The head of the 2 ← 0 band of ¹⁰B³²S

For the ²Σ⁺ state of ¹⁰B³²S, with electron spin ignored, let ρ = r/(1.621 Å) > 0 be the scaled bond length and z = 1 − 1/ρ. At rotational quantum number J, in cm⁻¹,

H_J = 0.8414(−d²/dρ² + J(J + 1)/ρ²) + V, V = 443000z² − 347000z³ − 738000z⁴ − 429000z⁵ + 11000000z⁶.

The constant B = 0.8414 belongs to the reduced mass 7.625 u. V was fitted to CCSD(T)/def2-TZVPP energies from 1.40 to 1.94 Å (rms error 5 cm⁻¹ about its unrounded minimum) and made to keep a single well outside that range; the rounded numbers define H_J.

Its eigenvalues are E(v, J), v = 0, 1, …. The R branch has lines R(J) = E(2, J + 1) − E(0, J). Find a J at which they stop rising and turn back, and prove it. All claims are about this model, not about experiment.

Bounds, including derived ones, are rounded outwards (lower ones down, upper ones up). Widths come from the rounded bounds, not all of which are printed.

An uncertified grid solution has rotational constants B₀ = 0.83828 and B₂ = 0.82564. With m = J + 1 the lines are then near 2397.50 + 1.66392m − 0.01264m², highest at J ≈ 64.8. The centrifugal term −4Dm³, with D = 0.8414²/443000 = 1.60×10⁻⁶, moves this to 61.8, and the grid's own lines peak at J = 61. A proof needs opposite signs for

R(61) − R(60) = E(2, 62) − E(2, 61) − E(0, 61) + E(0, 60),
R(62) − R(61) = E(2, 63) − E(2, 62) − E(0, 62) + E(0, 61).

Upper bounds alone decide neither. Sharp lower bounds up to v = 2 need a rough one on v = 3. Sturm's theorem gives V ≥ 345000z² on z < 1. This Kratzer potential has the exact levels 345000·(1 − g/n²), with g = 345000/0.8414 = 410030.901 and n = v + ½ + √(g + (J + ½)²). Hence E(3, 60) ≥ 6743 (n = 646.688270), E(3, 61) ≥ 6843 (n = 646.783103), E(3, 62) ≥ 6943 (n = 646.879477) and E(3, 63) ≥ 7046 (n = 646.977390).

At J = 62, the 3 functions ρ^(713.1 + k) exp(−703ρ), k = 0, 1, 2, have Ritz values θ = 3858.383, 5039.987, 6206.847, rounded up. The residuals (H − θᵢ)φᵢ of the Ritz vectors have the Gram matrix

G ≈ [287.39, −94.349, 48.207; −94.349, 1114.9, −280.30; 48.207, −280.30, 2689.7].

The distances to 6943 are d = 3084.6, 1903.0, 736.15. Lehmann's lower bounds are the eigenvalues of the matrix form of Temple's formula,

θᵢδᵢⱼ − Gᵢⱼ/√(dᵢdⱼ) ≈ [3858.289, 0.039, −0.032; 0.039, 5039.401, 0.237; −0.032, 0.237, 6203.193],

namely E(0, 62) ≥ 3858.289, E(1, 62) ≥ 5039.400 and E(2, 62) ≥ 6203.193.

The table's first two rows take their upper bounds from ρ^713.1 to ρ^715.1, times exp(−703ρ), and each later row adds one power at either end. Widths of enclosures are relative to 2B = 1.6828, the spacing of lines near the band's origin. Bounds that are not printed are kept to 6 decimals. Lehmann's times leave out optimizing the Kratzer potential and the exponents.

lower bounds | width of E(0, 62) | width of E(2, 62) | R(61) − R(60) | R(62) − R(61) | time
Kratzer | 4290% | 18500% | [−383, 383] | [−383, 383] | 300 ms
Lehmann, 3 functions | 5.6% | 217% | [−3.8, 3.8] | [−3.9, 3.9] | 20 ms
Lehmann, 5 functions | 0.0023% | 209% | [−3.6, 3.6] | [−3.6, 3.6] | 30 ms
Lehmann, 7 functions | 5.9×10⁻⁵% | 0.14% | [0.0120, 0.0169] | [−0.0167, −0.0119] | 30 ms
Lehmann, 9 functions | 5.9×10⁻⁵% | 0.020% | [0.01408, 0.01474] | [−0.01469, −0.01398] | 40 ms
Lehmann, 11 functions | 5.9×10⁻⁵% | 0.00012% | [0.014422, 0.014427] | [−0.014325, −0.014320] | 50 ms

Both signs are first decided with 7 functions. The last row gives

J | E(0, J) | E(2, J + 1) | R(J)
60 | [3655.065529, 3655.065530] | [6105.243909, 6105.243910] | [2450.178379, 2450.178381]
61 | [3755.881946, 3755.881947] | [6206.074750, 6206.074752] | [2450.192803, 2450.192806]
62 | [3858.302323, 3858.302324] | [6308.480805, 6308.480806] | [2450.178481, 2450.178483]

So the R branch of ¹⁰B³²S turns back at J = 61, about 52.7 cm⁻¹ above the band's origin. The rigid estimate 64.8 is 4 lines too late, and the corrected one, 61.8, is 1 line too late.

Gaps and ratios use the printed bounds unless stated. Intermediate decimals and uncertified values are each rounded from full precision.